A waveguide of width 3 with three bulges

x | 0 | 4 | 5 | 7 | 13 | 15 | 17 | 20 | 23 | 25
ceiling | 3 | 4 | 4 | 1 | 4 | 3 | 4 | 5 | 4 | 3
floor | 0 | 0 | 0 | 0 | 0 | 0 | 0 | 0 | 0 | 0

Two hard walls run straight between these heights, and level beyond them. Bound the eigenvalues λₙ of −∇² below the continuum.

Bounds are rounded outwards (lower ones down, upper ones up), and all levels with the potential V are rounded down. Gaps and percentages come from the printed numbers.

The continuum's edge is π²/9 = 1.096623. A cross-section of width w costs at least V = π²/w², so the lowest level of −f″ + Vf is a lower bound. Trial states f(x) times the local transverse ground state instead see W = V + (π²(a² + ab + b²)/3 + (a − b)²/4)/w², where a and b are the floor's and ceiling's slopes. So every level of −f″ + Wf is an upper bound (Born–Huang).

x | w | a, b | Ww²
0 to 4 | 3 to 4 | 0, 1/4 | 49π²/48 + 1/64 = 10.09
4 to 5 | 4 | 0, 0 | π² = 9.870
5 to 7 | 4 to 1 | 0, −3/2 | 7π²/4 + 9/16 = 17.83
7 to 13 | 1 to 4 | 0, 1/2 | 13π²/12 + 1/16 = 10.75
13 to 15 | 4 to 3 | 0, −1/2 | 13π²/12 + 1/16 = 10.75
15 to 17 | 3 to 4 | 0, 1/2 | 13π²/12 + 1/16 = 10.75
17 to 20 | 4 to 5 | 0, 1/3 | 28π²/27 + 1/36 = 10.26
20 to 23 | 5 to 4 | 0, −1/3 | 28π²/27 + 1/36 = 10.26
23 to 25 | 4 to 3 | 0, −1/2 | 13π²/12 + 1/16 = 10.75

At the energy edge − κ², the solution that decays on the left starts with f′/f = κ. By Sturm, a level lies lower exactly if f has a node or ends with f′/f < −κ. In unit steps, integrate with each step's least V at κ = 0.75, and with its largest W at κ = 0.67. The integration carries unrounded values.

to x | w there | least V | f′/f | largest W | f′/f
1 | 13/4 | 0.934 | 0.664 | 1.121 | 0.683
2 | 7/2 | 0.806 | 0.567 | 0.955 | 0.594
3 | 15/4 | 0.702 | 0.472 | 0.824 | 0.487
4 | 4 | 0.617 | 0.379 | 0.718 | 0.376
5 | 4 | 0.617 | 0.336 | 0.617 | 0.250
6 | 5/2 | 0.617 | 0.314 | 2.853 | 1.381
7 | 1 | 1.579 | 0.891 | 17.834 | 4.1
8 | 3/2 | 4.386 | 1.934 | 10.755 | 3.181
9 | 2 | 2.467 | 1.419 | 4.780 | 2.048
10 | 5/2 | 1.579 | 1.066 | 2.689 | 1.458
11 | 3 | 1.097 | 0.811 | 1.721 | 1.081
12 | 7/2 | 0.806 | 0.608 | 1.195 | 0.806
13 | 4 | 0.617 | 0.432 | 0.878 | 0.583
14 | 7/2 | 0.617 | 0.361 | 0.878 | 0.517
15 | 3 | 0.806 | 0.458 | 1.195 | 0.682
16 | 7/2 | 0.806 | 0.498 | 1.195 | 0.726
17 | 4 | 0.617 | 0.390 | 0.878 | 0.561
18 | 13/3 | 0.526 | 0.274 | 0.641 | 0.355
19 | 14/3 | 0.453 | 0.149 | 0.547 | 0.183
20 | 5 | 0.395 | 0.002 | 0.471 | −0.004
21 | 14/3 | 0.395 | −0.143 | 0.471 | −0.192
22 | 13/3 | 0.453 | −0.266 | 0.547 | −0.371
23 | 4 | 0.526 | −0.374 | 0.641 | −0.600
24 | 7/2 | 0.617 | −0.462 | 0.878 | −0.872
25 | 3 | 0.806 | −0.369 | 1.195 | −1.569

The first ends above −0.75 with no node, so no level is below 0.5341. The second ends below −0.67, so λ₁ ≤ 0.6478. These and finer steps give these levels, where with V only the first is a bound:

step | levels with V | with W
1 | 0.5372, 0.7773, 0.8274, 0.9175 | 0.6460, 0.9860, 1.0180
1/4 | 0.5643, 0.8356, 0.8745, 0.9759 | 0.6086, 0.9227, 0.9579, 1.0842
1/32 | 0.5731, 0.8532, 0.8901, 0.9960 | 0.5990, 0.9049, 0.9429, 1.0612

Cutting off a lead 1.5 widths down with a Robin wall of coefficient κ leaves a tail that costs at least its threshold minus κ². So λₙ is at least the smaller of that and the cut region's n-th level, which finite elements bound by Lehmann–Goerisch. The same functions, with tails that decay at the rate κ, give upper bounds. Binding is the edge minus the upper bound.

n | κ | lower | upper | binding/edge | gap/binding
1 | 0.7103 | 0.591959 | 0.591960 | 46.0% | 0.00020%
2 | 0.4539 | 0.890543 | 0.890547 | 18.8% | 0.0019%
3 | 0.4064 | 0.931394 | 0.931396 | 15.1% | 0.0012%
4 | 0.2486 | 1.03479 | 1.03481 | 5.64% | 0.032%

Neumann cuts at x = 0 and 25 leave level 5 at or above 1.243, so exactly four levels lie below the edge. Of the binding energies of the first four, in steps of 1/32, V gives 104%, 118%, 125% and 163%, and W gives 99%, 93%, 93% and 57%.